Local energies for hard-core bosons on a strip of five triangles

The bonds ⟨ij⟩ are 1–2, 1–3, 2–3, 2–4, 3–4, 3–5, 4–5, 4–6, 5–6, 5–7, 6–7. N bosons, at most one to a site, have H = Σ [V nᵢnⱼ − t(bᵢ†bⱼ + bⱼ†bᵢ)]. Enclose the lowest eigenvalue E₀ for
  (a) N = 2; t = 1; V = 6
  (b) N = 2; t = 1; V = −2

Bounds are rounded outwards (lower ones down, upper ones up). Percentages come from the rounded numbers as printed.

(a) No off-diagonal element is positive, so by Perron–Frobenius some ground state is nonnegative and has every symmetry. Up to the site permutation (1 7)(2 6)(3 5), the amplitudes (with their weights) are ψ₁ on 1100000 (2), ψ₂ on 1010000 (2), ψ₃ on 1001000 (2), ψ₄ on 1000100 (2), ψ₅ on 1000010 (2), ψ₆ on 1000001 (1), ψ₇ on 0110000 (2), ψ₈ on 0101000 (2), ψ₉ on 0100100 (2), ψ₁₀ on 0100010 (1), ψ₁₁ on 0011000 (2), ψ₁₂ on 0010100 (1). The weight w counts the configurations that share an amplitude. H is symmetric for the squared norm Σ wψ², and ⟨H⟩ = Σ wψ(Hψ)/Σ wψ². On the amplitudes, H acts as
  (Hψ)₁ = 6ψ₁ − ψ₂ − ψ₃ − ψ₇
  (Hψ)₂ = −ψ₁ + 6ψ₂ − ψ₃ − ψ₄ − ψ₇
  (Hψ)₃ = −ψ₁ − ψ₂ − ψ₄ − ψ₅ − ψ₈ − ψ₁₁
  (Hψ)₄ = −ψ₂ − ψ₃ − ψ₅ − ψ₆ − ψ₉ − ψ₁₂
  (Hψ)₅ = −ψ₃ − ψ₄ − ψ₆ − ψ₉ − ψ₁₀
  (Hψ)₆ = −2ψ₄ − 2ψ₅
  (Hψ)₇ = −ψ₁ − ψ₂ + 6ψ₇ − ψ₈ − ψ₉ − ψ₁₁
  (Hψ)₈ = −ψ₃ − ψ₇ + 6ψ₈ − ψ₉ − ψ₁₀ − ψ₁₁
  (Hψ)₉ = −ψ₄ − ψ₅ − ψ₇ − ψ₈ − ψ₁₀ − ψ₁₁ − ψ₁₂
  (Hψ)₁₀ = −2ψ₅ − 2ψ₈ − 2ψ₉
  (Hψ)₁₁ = −ψ₃ − ψ₇ − ψ₈ − ψ₉ + 5ψ₁₁ − ψ₁₂
  (Hψ)₁₂ = −2ψ₄ − 2ψ₉ − 2ψ₁₁ + 6ψ₁₂
The row sums are 3, 2, −6, −6, −5, −4, 1, 1, −7, −6, 0, 0, so E₀ ≥ −7 (Gershgorin).

For any positive ψ, the lowest level is a weighted average of the entry-by-entry ratios Hψ/ψ, as the overlap of ψ with that nonnegative ground state shows. So the least ratio is a lower bound (Barta), while ⟨H⟩ is an upper bound. ψ = (1, 2, 4, 6, 6, 6, 2, 2, 6, 6, 2, 3) gives Hψ = (−2, −1, −19, −27, −28, −24, −1, −8, −27, −28, −7, −10), with ratios of about −2, −0.5, −4.75, −4.5, −4.67, −4, −0.5, −4, −4.5, −4.67, −3.5, −3.33. The least gives E₀ ≥ −19/4 = −4.75, and ⟨H⟩ = (−4 − 4 − 152 − 324 − 336 − 144 − 4 − 32 − 324 − 168 − 28 − 30)/(2 + 8 + 32 + 72 + 72 + 36 + 8 + 8 + 72 + 36 + 8 + 9) = −1550/363 ≤ −4.2699.

ψ = (2, 3, 11, 15, 16, 14, 3, 5, 15, 16, 5, 7) gives Hψ = (−5, −13, −46, −66, −71, −62, −12, −20, −67, −72, −16, −28), with ratios of about −2.5, −4.33, −4.18, −4.4, −4.44, −4.43, −4, −4, −4.47, −4.5, −3.2, −4. The least gives E₀ ≥ −9/2 = −4.5, and ⟨H⟩ = (−20 − 78 − 1012 − 1980 − 2272 − 868 − 72 − 200 − 2010 − 1152 − 160 − 196)/(8 + 18 + 242 + 450 + 512 + 196 + 18 + 50 + 450 + 256 + 50 + 49) ≤ −4.3584.

Hence −4.5 ≤ E₀ ≤ −4.3584, a gap of 3.2% of the trial energy's depth below the best unsymmetrized configuration (at 0). Numerically (uncertified) E₀ ≈ −4.3677, so the lower bound has 93% of the slack.

(b) Now
  (Hψ)₁ = −2ψ₁ − ψ₂ − ψ₃ − ψ₇
  (Hψ)₂ = −ψ₁ − 2ψ₂ − ψ₃ − ψ₄ − ψ₇
  (Hψ)₃ = −ψ₁ − ψ₂ − ψ₄ − ψ₅ − ψ₈ − ψ₁₁
  (Hψ)₄ = −ψ₂ − ψ₃ − ψ₅ − ψ₆ − ψ₉ − ψ₁₂
  (Hψ)₅ = −ψ₃ − ψ₄ − ψ₆ − ψ₉ − ψ₁₀
  (Hψ)₆ = −2ψ₄ − 2ψ₅
  (Hψ)₇ = −ψ₁ − ψ₂ − 2ψ₇ − ψ₈ − ψ₉ − ψ₁₁
  (Hψ)₈ = −ψ₃ − ψ₇ − 2ψ₈ − ψ₉ − ψ₁₀ − ψ₁₁
  (Hψ)₉ = −ψ₄ − ψ₅ − ψ₇ − ψ₈ − ψ₁₀ − ψ₁₁ − ψ₁₂
  (Hψ)₁₀ = −2ψ₅ − 2ψ₈ − 2ψ₉
  (Hψ)₁₁ = −ψ₃ − ψ₇ − ψ₈ − ψ₉ − 3ψ₁₁ − ψ₁₂
  (Hψ)₁₂ = −2ψ₄ − 2ψ₉ − 2ψ₁₁ − 2ψ₁₂
The row sums are −5, −6, −6, −6, −5, −4, −7, −7, −7, −6, −8, −8, so E₀ ≥ −8.

ψ = (2, 3, 3, 3, 3, 2, 4, 4, 4, 4, 5, 5) gives Hψ = (−14, −18, −20, −20, −16, −12, −26, −28, −28, −22, −35, −34), with ratios of about −7, −6, −6.67, −6.67, −5.33, −6, −6.5, −7, −7, −5.5, −7, −6.8. The least gives E₀ ≥ −7, and ⟨H⟩ = (−56 − 108 − 120 − 120 − 96 − 24 − 208 − 224 − 224 − 88 − 350 − 170)/(8 + 18 + 18 + 18 + 18 + 4 + 32 + 32 + 32 + 16 + 50 + 25) = −1788/271 ≤ −6.5977.

ψ = (8, 9, 11, 10, 8, 6, 14, 15, 14, 11, 19, 18) gives Hψ = (−50, −61, −69, −66, −52, −36, −93, −99, −95, −74, −129, −122), with ratios of about −6.25, −6.78, −6.27, −6.6, −6.5, −6, −6.64, −6.6, −6.79, −6.73, −6.79, −6.78. The least gives E₀ ≥ −129/19 ≥ −6.7895, and ⟨H⟩ = (−800 − 1098 − 1518 − 1320 − 832 − 216 − 2604 − 2970 − 2660 − 814 − 4902 − 2196)/(128 + 162 + 242 + 200 + 128 + 36 + 392 + 450 + 392 + 121 + 722 + 324) = −7310/1099 ≤ −6.6515.

Hence −6.7895 ≤ E₀ ≤ −6.6515, a gap of 3.0% of the trial energy's depth below the best unsymmetrized configuration (at −2). Numerically E₀ ≈ −6.6588, so the lower bound has 95% of the slack.